Ising model on the breathing pyrochlore lattice, with J₁, J₂, J₃, J₄ and J₅

The infinite breathing pyrochlore lattice has sites (0,0,0), (2,2,0), (2,0,2), (0,2,2), repeated with periods (5,5,0), (5,0,5) and (0,5,5), with metric R² = x² + y² + z². Each site has a spin σ = ±1, and H = Σ J σᵢσⱼ, counting each pair once, with couplings labelled by symmetry class.

class | R² | example | pairs per site
1 | 8 | (0,0,0) to (2,2,0) | 3/2
2 | 18 | (−3,−3,0) to (0,0,0) | 3/2
3 | 38 | (0,0,0) to (5,−3,2) | 6
4 | 50 | (0,0,0) to (−5,5,0) | 3
5 | 58 | (7,−3,0) to (0,0,0) | 3

Bound the ground-state energy per site, E₀, for (J₁, J₂, J₃, J₄, J₅) = (5, −4, 3, 2, 1), (10, −3, 1, −1, 2), (8, 8, 3, 6, 3), (6, −5, −1, −6, 4) and (10, 5, −2, −2, 1).

With spatial averages C = ⟨σᵢσⱼ⟩, the energy per site is E = (3/2)J₁C₁ + (3/2)J₂C₂ + 6J₃C₃ + 3J₄C₄ + 3J₅C₅. An inequality that holds in every state of a small cluster can be averaged over all the cluster's symmetry images. That makes it a linear constraint on these moments in any configuration, periodic or not. Below, a, b, c, … are the values on a cluster's sites, in order, and brackets give the classes of their pairs. Each step adds a constraint that the last optimum violates, and minimizes E again. The steps were picked from a wider search, with the final certificate known.

For (5, −4, 3, 2, 1), E = (15/2)C₁ − 6C₂ + 18C₃ + 6C₄ + 3C₅. Term by term, E ≥ −81/2 at the moments (C₁, C₂, C₃, C₄, C₅) = (−1, 1, −1, −1, −1).
On the equilateral triangle a (−5,2,−3), b (0,0,0), c (−3,5,2) [all pairs in class 3], ⟨(a+b+c)²⟩ = 3 + 6C₃ ≥ 1, as the sum is odd, so L₁ = 1 + 3C₃ ≥ 0. It was −2 at the last optimum; now linear programming gives E ≥ −57/2 at (−1, 1, −1/3, −1, −1).
On the right triangle a (7,−3,0), b (0,0,0), c (2,2,0) [bc in class 1; ac in 4; ab in 5], (a+b+c)² ≥ 1 gives L₂ = 1 + C₁ + C₄ + C₅ ≥ 0. It was −2; now E ≥ −45/2 at (−1, 1, −1/3, −1, 1).
On (−3,−3,0), (0,0,0), (2,0,2) [bc in 1; ab in 2; ac in 3], (b+c−a)² ≥ 1 gives L₃ = 1 + C₁ − C₂ − C₃ ≥ 0. It was −2/3; now E ≥ −39/2 at (−1/3, 1, −1/3, −1, 1/3).
On (0,0,0), (−5,5,0), (−5,0,5) [all pairs in class 4], (a+b+c)² ≥ 1 gives L₄ = 1 + 3C₄ ≥ 0. It was −2; now E ≥ −35/2 at (−1/3, 1, −1/3, −1/3, −1/3).
On a (5,0,−5), b (5,−5,0), c (7,−3,0), d (0,0,0), e (2,2,0) [bc, de in 1; ac, ae in 3; ab, ad, bd, ce in 4; be, cd in 5], ⟨(a+b+c+d+e)²⟩ = 5 + 4C₁ + 4C₃ + 8C₄ + 4C₅ ≥ 1, so L₅ = 1 + C₁ + C₃ + 2C₄ + C₅ ≥ 0. It was −2/3; now E ≥ −31/2 at (−1/3, 1, −1/3, −1/3, 1/3).
The certificate is E + 31/2 = (13/2)L₁ + (9/2)L₃ + 3L₅ + (3/2)(1 − C₂), in which no term is negative. From above, a search of periodic cells suggests σ = −1 only where 2x + z ≡ 0, 2, 5, 11, 14, 16, 17, 19 mod 20 (16-site cell). Per cell 16 of 24, 0 of 24, 64 of 96, 32 of 48 and 16 of 48 pairs are antiparallel, which matches the optimum, so E₀ = −31/2.
Relative to the ordering energy (a uniformly random configuration’s energy minus this one’s), 31/2, the gap went 161%, 84%, 45%, 26%, 13%, 0, and dropping one constraint reopens it to 84% (L₁), 19% (L₃) or 13% (L₅). For general couplings the multipliers are (J₁ + 4J₃ − 4J₅)/2 on L₁, (3J₁ − 6J₅)/2 on L₃, J₄ − 2J₅ on L₄, 3J₅ on L₅ and (6J₅ − 3J₁ − 3J₂)/2 on (1 − C₂). Varying J₄ alone, the proof holds for J₄ ≥ 2.

For (10, −3, 1, −1, 2), E = 15C₁ − (9/2)C₂ + 6C₃ − 3C₄ + 6C₅. With L₁ to L₅, E ≥ −55/2 at (−1, 1/3, −1/3, 1, −1).
On (7,−3,0), (0,0,0), (2,0,2) [bc in 1; ac in 3; ab in 5], (a+b+c)² ≥ 1 gives L₆ = 1 + C₁ + C₃ + C₅ ≥ 0. It was −4/3; now E ≥ −39/2 at (−1, 1/3, −1/3, 1, 1/3).
On (0,0,0), (2,2,0), (2,0,2) [all pairs in class 1], (a+b+c)² ≥ 1 gives L₇ = 1 + 3C₁ ≥ 0. It was −2; now E ≥ −33/2 at (−1/3, 1, −1/3, 1, −1/3).
On (−3,0,−3), (0,0,0), (−5,5,0) [ab in 2; ac in 3; bc in 4], (a−b+c)² ≥ 1 gives L₈ = 1 − C₂ + C₃ − C₄ ≥ 0. It was −4/3; now E ≥ −27/2 at (−1/3, 1/3, 1/3, 1, −1).
On (7,0,−3), (5,−5,0), (0,0,0) [ab in 3; bc in 4; ac in 5], (a−b+c)² ≥ 1 gives L₉ = 1 − C₃ − C₄ + C₅ ≥ 0. It was −4/3; now E ≥ −13 at (−1/3, 2/3, 0, 1/3, −2/3).
On a (0,−3,−3), b (−3,0,−3), c (−3,−3,0), d (0,0,0), e (2,2,0), f (2,0,2), g (0,2,2) [de, df, dg, ef, eg, fg in 1; ab, ac, ad, bc, bd, cd in 2; ae, af, be, bg, cf, cg in 3; ag, bf, ce in a further class 4′, with R² = 50], ⟨(a−b−c+2d+e+f+2g)²⟩ = 13 + 26C₁ − 6C₂ − 8C₃ ≥ 1, so L₁₀ = 6 + 13C₁ − 3C₂ − 4C₃ ≥ 0. It was −1/3; now E ≥ −333/26 at (−1/3, 23/39, −1/39, 5/13, −25/39).
On (0,0,0), (−3,7,0), (−5,0,5) [ac in 4; ab in 5; bc in a further class 7, with R² = 78], (a+b−c)² ≥ 1 gives 1 − C₄ + C₅ − C₇ ≥ 0. On a (7,−3,0), b (0,0,0), c (2,2,0), d (2,0,2), e (0,2,2) [bc, bd, be, cd, ce, de in 1; ad in 3; ac in 4; ab in 5; ae in 7], ⟨(a+b+c+d+e)²⟩ = 5 + 12C₁ + 2C₃ + 2C₄ + 2C₅ + 2C₇ ≥ 1, so 2 + 6C₁ + C₃ + C₄ + C₅ + C₇ ≥ 0. Adding these two cancels C₇ and leaves L₁₁ = 3 + 6C₁ + C₃ + 2C₅ ≥ 0. It was −4/13; now E ≥ −87/7 at (−2/7, 6/7, −1/7, 0, −4/7).
On a (5,−5,0), b (7,−3,0), c (0,0,0), d (2,2,0), e (2,0,2) [ab, cd, ce, de in 1; ae, be in 3; ac, bd in 4; ad, bc in 5], ⟨(a+b+c+d+e)²⟩ = 5 + 8C₁ + 4C₃ + 4C₄ + 4C₅ ≥ 1, so L₁₂ = 1 + 2C₁ + C₃ + C₄ + C₅ ≥ 0. It was −2/7; now E ≥ −99/8 at (−1/4, 3/4, 0, 1/4, −3/4).
The certificate is E + 99/8 = (21/16)L₃ + (33/16)L₆ + (51/16)L₈ + (15/8)L₁₁ + (3/16)L₁₂. Take σ = −1 only at (−3,0,−3), (−3,−3,0), (0,0,0), (−8,2,0), (−5,5,0), (−8,0,2), (0,2,2), (−3,5,2), (5,7,2), (2,−3,5), (−5,0,5), (−3,2,5), (0,5,5), (2,7,5), (5,2,7), (2,5,7), with periods (10,10,0), (10,0,10), (0,10,10) (32-site cell). Per cell 30 of 48, 6 of 48, 96 of 192, 36 of 96 and 84 of 96 pairs are antiparallel, which matches the optimum, so E₀ = −99/8.
Relative to the ordering energy, 99/8, the gap went 122%, 58%, 33%, 9.1%, 5.1%, 3.5%, 0.43%, 0, and dropping one constraint reopens it to 0.61% (L₃), 33% (L₈), 3.5% (L₁₁) or 0.43% (L₁₂). Dropping just L₆ costs nothing. The simpler choice of σ = −1 only where z ≡ 2 mod 5 (4-site cell) has moments (−1/3, −1/3, −1/3, 1, −1/3), so the certificate's nonzero terms are L₃ = 4/3 and L₁₂ = 2/3, and it lies (21/16)·(4/3) + (3/16)·(2/3) = 15/8 above the lower bound.

For (8, 8, 3, 6, 3), E = 12C₁ + 12C₂ + 18C₃ + 18C₄ + 9C₅. With L₁ to L₁₂, E ≥ −25 at (−1/3, −1, −1/3, −1/3, 1/3).
On (−3,0,−3), (−3,−3,0), (0,0,0) [all pairs in class 2], (a+b+c)² ≥ 1 gives L₁₃ = 1 + 3C₂ ≥ 0. It was −2; now E ≥ −17 at (−1/3, −1/3, −1/3, −1/3, 1/3).
On a (2,−3,−5), b (5,0,−5), c (2,−5,−3), d (7,0,−3), e (5,−5,0), f (7,−3,0), g (0,0,0), k (2,2,0), l (2,0,2) [ac, bd, ef, gk, gl, kl in 1; ab, ce, df in 2; ad, ae, ag, bc, bf, bk, cf, cg, de, dk, el, fl in 3; af, ak, be, bg, cd, cl, dl, eg, fk in 4; al, bl, ck, dg, ek, fg in 5], ⟨(a+b+c+d+e+f+g+k+l)²⟩ = 9 + 12C₁ + 6C₂ + 24C₃ + 18C₄ + 12C₅ ≥ 1, so L₁₄ = 4 + 6C₁ + 3C₂ + 12C₃ + 9C₄ + 6C₅ ≥ 0. It was −4; now E ≥ −11 at (−1/3, −1/3, −1/3, −1/3, 1).
The certificate is E + 11 = (3/2)L₄ + L₇ + (5/2)L₁₃ + (3/2)L₁₄. Take σ = −1 only where 2x + y ≡ 0, 6, 7, 9 mod 10 (8-site cell). Per cell 8 of 12, 8 of 12, 16 of 48, 16 of 24 and 16 of 24 pairs are antiparallel, and the moments are (−1/3, −1/3, 1/3, −1/3, −1/3), so E₀ = −11.
Relative to the ordering energy, 11, the gap went 127%, 55%, 0, and dropping one constraint reopens it to 22% (L₄), 7.3% (L₇), 45% (L₁₃) or 55% (L₁₄). The simpler choice of σ = −1 only where z ≡ 2 mod 5 (4-site cell) has moments (−1/3, −1/3, −1/3, 1, −1/3), so the certificate's nonzero terms are L₄ = 4 and L₁₄ = 4, and it lies (3/2)·4 + (3/2)·4 = 12 above the lower bound.

For (6, −5, −1, −6, 4), E = 9C₁ − (15/2)C₂ − 6C₃ − 18C₄ + 12C₅. With L₁ to L₁₄, E ≥ −1003/46 at (−1/3, 37/69, 1/69, 11/23, −35/69).
On a (0,−3,−3), b (7,−3,0), c (0,0,0), d (2,2,0), e (2,0,2) [cd, ce, de in 1; ac in 2; ad, ae, be in 3; bd in 4; ab, bc in 5], ⟨(c+d+e−a−b)²⟩ = 5 + 6C₁ − 2C₂ − 6C₃ − 2C₄ ≥ 1, so L₁₅ = 2 + 3C₁ − C₂ − 3C₃ − C₄ ≥ 0. It was −4/69; now E ≥ −87/4 at (−1/3, 1/2, 0, 1/2, −1/2).
The certificate is E + 87/4 = (9/16)L₇ + (105/16)L₈ + (21/2)L₉ + (3/4)L₁₁ + (15/16)L₁₅. Take σ = −1 only at (−3,0,−3), (2,5,−3), (−3,−3,0), (0,0,0), (−8,2,0), (−5,5,0), (−8,0,2), (0,2,2), (−3,5,2), (5,7,2), (0,−5,5), (−5,0,5), (−3,2,5), (2,7,5), (5,2,7), (2,5,7), with periods (10,10,0), (10,0,10), (0,10,10) (32-site cell). Per cell 32 of 48, 12 of 48, 96 of 192, 24 of 96 and 72 of 96 pairs are antiparallel, which matches the optimum, so E₀ = −87/4.
Relative to the ordering energy, 87/4, the gap went 0.25%, 0, and dropping one constraint reopens it to 0.94% (L₇), 40% (L₈), 59% (L₉), 0.62% (L₁₁) or 0.25% (L₁₅). As C₄ = 1/2 − (11/8)L₇ − (3/8)L₈ − L₉ + (1/2)L₁₁ + (3/8)L₁₅, any configuration within ε of E₀ has 1/2 − (22/9)ε ≤ C₄ ≤ 1/2 + (2/3)ε.

For (10, 5, −2, −2, 1), E = 15C₁ + (15/2)C₂ − 12C₃ − 6C₄ + 3C₅. With L₁ to L₁₅, E ≥ −29/2 at (−1/3, −1/3, 7/15, −1/15, −3/5).
On (−5,2,−3), (−3,−3,0), (0,0,0) [bc in 2; ab, ac in 3], (b+c−a)² ≥ 1 gives L₁₆ = 1 + C₂ − 2C₃ ≥ 0. It was −4/15, but (−1/3, −1/3, 1/3, 1/3, −1/3) still reaches −29/2.
On a (0,−3,−3), b (7,0,−3), c (7,−3,0), d (2,2,0), e (2,0,2) [de in 1; bc in 2; ad, ae, bd, ce in 3; be, cd in 4; ab, ac in 5], ⟨(a+b+c−d−e)²⟩ = 5 + 2C₁ + 2C₂ − 8C₃ − 4C₄ + 4C₅ ≥ 1, so L₁₇ = 2 + C₁ + C₂ − 4C₃ − 2C₄ + 2C₅ ≥ 0. It was −4/3; now E ≥ −79/6 at (−1/3, −1/3, 1/9, 1, 5/9).
On the sites of L₈, (a+b−c)² ≥ 1 gives L₁₈ = 1 + C₂ − C₃ − C₄ ≥ 0. It was −4/9; now E ≥ −25/2 at (−1/3, −1/3, 1/3, 1/3, 1/3).
On a (7,0,−3), b (7,−3,0), c (0,0,0), d (2,2,0), e (2,0,2) [cd, ce, de in 1; ab in 2; ad, be in 3; ae, bd in 4; ac, bc in 5], ⟨(c+d+e−a−b)²⟩ = 5 + 6C₁ + 2C₂ − 4C₃ − 4C₄ − 4C₅ ≥ 1, so L₁₉ = 2 + 3C₁ + C₂ − 2C₃ − 2C₄ − 2C₅ ≥ 0. It was −4/3; now E ≥ −23/2 at (−1/3, −1/3, 1/3, 0, 0).
On a (−5,0,−5), b (−3,2,−5), c (−3,0,−3), d (−5,2,−3), e (−5,−5,0), f (−3,−3,0), g (0,0,0), k (2,2,0), l (−3,−5,2), m (−5,−3,2), o (2,0,2), p (0,2,2), add these lines, whose means follow the arrows:
  7(cd + gp) + 4(ac + ad + fm + go + op) + 3(bc + bd + gk + kp) + 2(ab + ef + el + em + fl + ko + lm) → 60C₁
  −2(af + bg + ce + ck + fo + gl) − 4(cm + cp + df + dg + fp + gm) → −36C₃
  −2(ae + bk + lo) − 4(dm + dp + mp) → −18C₄
  −2(am + bp + de + dk + lp + mo) → −12C₅
Over 2¹² states the least sum is −30, so L₂₀ = 5 + 10C₁ − 6C₃ − 3C₄ − 2C₅ ≥ 0. It was −1/3; now E ≥ −113/10 at (−1/3, −1/3, 1/3, −1/15, −1/15).
The certificate is E + 113/10 = (23/10)L₇ + (9/5)L₁₃ + (21/10)L₁₇ + (3/5)L₂₀. Take σ = −1 only where 3x + z ≡ 0, 1, 3, 7, 8, 12, 13, 16 mod 20 (16-site cell). Per cell 16 of 24, 16 of 24, 40 of 96, 20 of 48 and 28 of 48 pairs are antiparallel, and the moments are (−1/3, −1/3, 1/6, 1/6, −1/6), so −113/10 ≤ E₀ ≤ −11. The gap, (3/5)·(1/2) = 3/10, comes from L₂₀ = 1/2. The search did not close it.
Relative to the ordering energy, 11, the gap went 32%, 32%, 20%, 14%, 4.5%, 2.7%, and dropping one constraint widens it to 9.8% (L₇), 21% (L₁₃), 28% (L₁₇) or 4.5% (L₂₀). The simpler choice of σ = −1 only where z ≡ 2 mod 5 (4-site cell) has moments (−1/3, −1/3, −1/3, 1, −1/3), so the certificate's nonzero term is L₂₀ = 4/3, and it lies (3/5)·(4/3) = 4/5 above the lower bound.

The searches whose results were kept took 0.6 s.